Quantum free energy of a well with a radial quartic term at T = 1/3

With ħ and Boltzmann's constant 1, H = (p_x² + p_y²)/2 + V on the whole plane, and V = −x² + (9/2)y² + (1/2)(x² + y²)². Bound F = −T ln Z, where Z = tr e^(−H/T).

Bounds are rounded outwards (lower ones down, upper ones up), and the gaps between them come from the printed numbers, unless stated otherwise.

Expanded, V = (1/2)x⁴ + x²y² + (1/2)y⁴ − x² + (9/2)y².

Take a Gaussian state centred at 0 with covariances [1/2, 0; 0, 3/20] in position and [5/9, 0; 0, 5/3] in momentum. By Wick, ⟨x⁴⟩ = 3/4, ⟨x²y²⟩ = 3/40, ⟨y⁴⟩ = 27/400, ⟨x²⟩ = 1/2 and ⟨y²⟩ = 3/20, so ⟨H⟩ = 10/9 + 3/8 + 3/40 + 27/800 − 1/2 + 27/40 = 12743/7200. The covariances' product has eigenvalues (n + ½)² = 1/4, 5/18, and those Bose occupations give the entropy S = Σ[(n + 1)ln(n + 1) − n ln n] ≈ 0.1251. Any state has ⟨H⟩ − TS ≥ F (Gibbs–Bogoliubov), so F ≤ 1.7282.

Oscillator states |n,m⟩ of frequencies 7/6 and 10/3 have ⟨H⟩ ≈ 0.55102n² + 0.25714nm + 0.067500m² + 0.40578n + 3.2127m + 1.7450, whose lowest values are 1.745, 2.702, 4.761, 5.025, 6.239, 7.922. By Peierls's inequality their Boltzmann factors sum to at most Z, so all those with n, m ≤ 17 together give F ≤ 1.7266.

From below, V = (1/5)x² + (57/10)y² − 18/25 + P with P = (1/2)(x² + y² − 6/5)² ≥ 0. Dropping P lowers every level, and leaves a harmonic well with floor −18/25 and ω² = 2/5, 57/5. The floor plus Σ T ln(2 sinh(ω/2T)), about −0.72000 + 0.26207 + 1.68818, gives F ≥ 1.2302.

Golden–Thompson, tr e^(A+B) ≤ tr e^A e^B, puts F above its classical value: Z ≤ (T/2π) ∫e^(−V/T). The first factor is 0.05305, and interval arithmetic puts the integral at most 3.2543, so F ≥ 0.5855.

Jensen's inequality for paths about their centroid (Feynman–Hibbs) smears V with variance 1/(12T) = 1/4 into (1/2)x⁴ + x²y² + (1/2)y⁴ + (11/2)y² + 9/8. The same formula then bounds Z from below, with an integral of at least 0.023798, so F ≤ 2.2249.

Another split, picked for its gap in a larger basis, is V = 2x² + (15/2)y² − 9/2 + P with P = (1/2)(x² + y² − 3)². Now keep P, and let Π project on the harmonic well's states of few quanta. The levels of ΠHΠ bound F from above. Replacing P by the smaller PΠ(ΠPΠ)⁻¹ΠP (Bazley–Fox) bounds it from below, and changes only finitely many harmonic levels, so the rest sum exactly. Gaps are relative to the estimated mean energy above V's minimum, Δ ≈ 2.26.
quanta | states | F ≥ | F ≤ | gap/Δ | time
1 | 3 | 1.415 | 1.931 | 23% | <0.01 s
2 | 6 | 1.660 | 1.692 | 1.4% | <0.01 s
4 | 15 | 1.6707 | 1.6748 | 0.18% | <0.01 s
6 | 28 | 1.67161 | 1.67208 | 0.021% | <0.01 s
8 | 45 | 1.671668 | 1.671760 | 0.0041% | <0.01 s
12 | 91 | 1.6716845 | 1.6716866 | 9.3×10⁻⁵% | 0.03 s
16 | 153 | 1.6716848 | 1.6716849 | 4.4×10⁻⁶% | 0.06 s
With 15 states the first levels lie in [1.694, 1.698], [2.56, 2.58], [4.12, 4.17], [4.993, 4.997], [5.89, 6.06], [6.03, 6.19]. With the first split, 45 states would leave an unrounded gap of 0.98% of Δ.

These are the bounds on F over a range of temperatures, with each simple method's parameters chosen anew.
T | harmonic: F ≥ | classical: F ≥ | 153 states | Gaussian: F ≤ | Peierls: F ≤ | Hibbs: F ≤
2/3 | 0.991 | 0.781 | [1.517, 1.518] | 1.609 | 1.593 | 1.645
1/3 | 1.230 | 0.585 | [1.671, 1.672] | 1.729 | 1.727 | 2.225
1/6 | 1.286 | 0.280 | [1.694, 1.695] | 1.742 | 1.741 | 3.629
1/12 | 1.293 | 0.010 | [1.695, 1.696] | 1.742 | 1.741 | 8.108